Nucleation of superconductivity in a film in a stepped magnetic field

The linearized Ginzburg–Landau operator H = −∂²/∂x² + (−i∂/∂y − A(x))² + V(x) acts in the continuum strip, with ∂ψ/∂x = 0 at x = 0 and ψ = 0 at x = 2.5. The field B = A′ is 2 for 0 < x < 1 and 0 for 1 < x < 2.5, and A(0) = 0. V is −0.5 for 1 < x < 2.5, and otherwise 0. Enclose E, the bottom of the spectrum.

Bounds are rounded outwards (lower ones down, upper ones up), and the least values of G and the parabolas' minima are rounded down. Gaps come from the printed numbers.

Here A = 2x and 2 in turn. For ψ = e^(iky)f(x), the potential for f is (A − k)² + V, with lowest level E(k).

From above, take f = 15 + 4x − 4x² on 0 < x < 2.5.
x | ∫f² | ∫f′² | ∫Af² | ∫A²f²
0 to 1 | 3683/15 | 16/3 | 3683/15 | 34084/105
1 to 2.5 | 1503/10 | 168 | 1503/5 | 3006/5
The best k is ⟨A⟩ ≈ 1.3797, with energy 0.4379 + 2.3389 − 1.9036 − 0.1899 (the last from V), so E ≤ 0.684.

At k = 1.4, for any continuous F, expanding ∫(f′ + Ff)² ≥ 0 bounds E(k) by the least of G = F′ − F² + (A − 1.4)² + V.
x | F | G | least
0 to 0.25 | −0.6x | 1.36 − 5.6x + 3.64x² | 0.187
0.25 to 0.5 | −0.16 + 0.04x | 1.9744 − 5.5872x + 3.9984x² | 0.180
0.5 to 0.75 | −0.24 + 0.2x | 2.1024 − 5.504x + 3.96x² | 0.189
0.75 to 1 | −0.24 + 0.2x | 2.1024 − 5.504x + 3.96x² | 0.201
1 to 1.25 | −0.36 + 0.32x | 0.0504 + 0.2304x − 0.1024x² | 0.178
1.25 to 1.5 | −0.41 + 0.36x | 0.0519 + 0.2952x − 0.1296x² | 0.203
1.5 to 1.75 | −0.41 + 0.36x | 0.0519 + 0.2952x − 0.1296x² | 0.171
1.75 to 2 | −0.55 + 0.44x | −0.0025 + 0.484x − 0.1936x² | 0.191
2 to 2.25 | −0.79 + 0.56x | −0.2041 + 0.8848x − 0.3136x² | 0.199
2.25 to 2.5 | −1.24 + 0.76x | −0.9176 + 1.8848x − 0.5776x² | 0.184
The boundary term has the right sign, as F(0) = 0 ≥ 0, so E(1.4) ≥ 0.171, against an uncertified estimate of 0.677.

A ranges from 0 to 2, and beyond those k the potential only rises. In between, E(k) − k² is a minimum of functions linear in k, so it's concave and lies above its chords. Fine step potentials bound E(k) at each node:
k | E(k) ≥ | parabola below E back to the last node (rounded) | its minimum
0 | 1.827 | – | –
1.2 | 0.700 | k² − 2.1392k + 1.8270 | 0.682 at 1.07
1.38 | 0.677 | k² − 2.7078k + 2.5093 | 0.676 at 1.35
1.5 | 0.680 | k² − 2.8550k + 2.7125 | 0.674 at 1.43
2 | 0.881 | k² − 3.0980k + 3.0770 | 0.677 at 1.55
The weakest stretch, 1.38 to 1.5, gives E ≥ 0.674.

Finite elements at k = 1.411 give E ≤ 0.67657. Adding nodes where the bound is weakest, with each E(k) bounded to five places:
nodes | weakest k | lower | gap/max abs(B) | seconds
2 | 1.24 | 0.29 | 0.19 | 0.04
4 | 1.38 | 0.6672 | 0.0047 | 0.07
7 | 1.43 | 0.67635 | 1.1e-4 | 0.1
8 | 1.40 | 0.67644 | 6.5e-5 | 0.1
With 8 nodes, the parabolas stay above the unrounded upper bound outside [1.2, 1.44], so any minimizing k lies there.

At k = 1.411, ⟨x⟩ ≈ 0.88, ⟨(A − k)²⟩ ≈ 0.424 and E″ ≈ 1.1, and the regions hold 0.6024 and 0.3976 of the state (uncertified).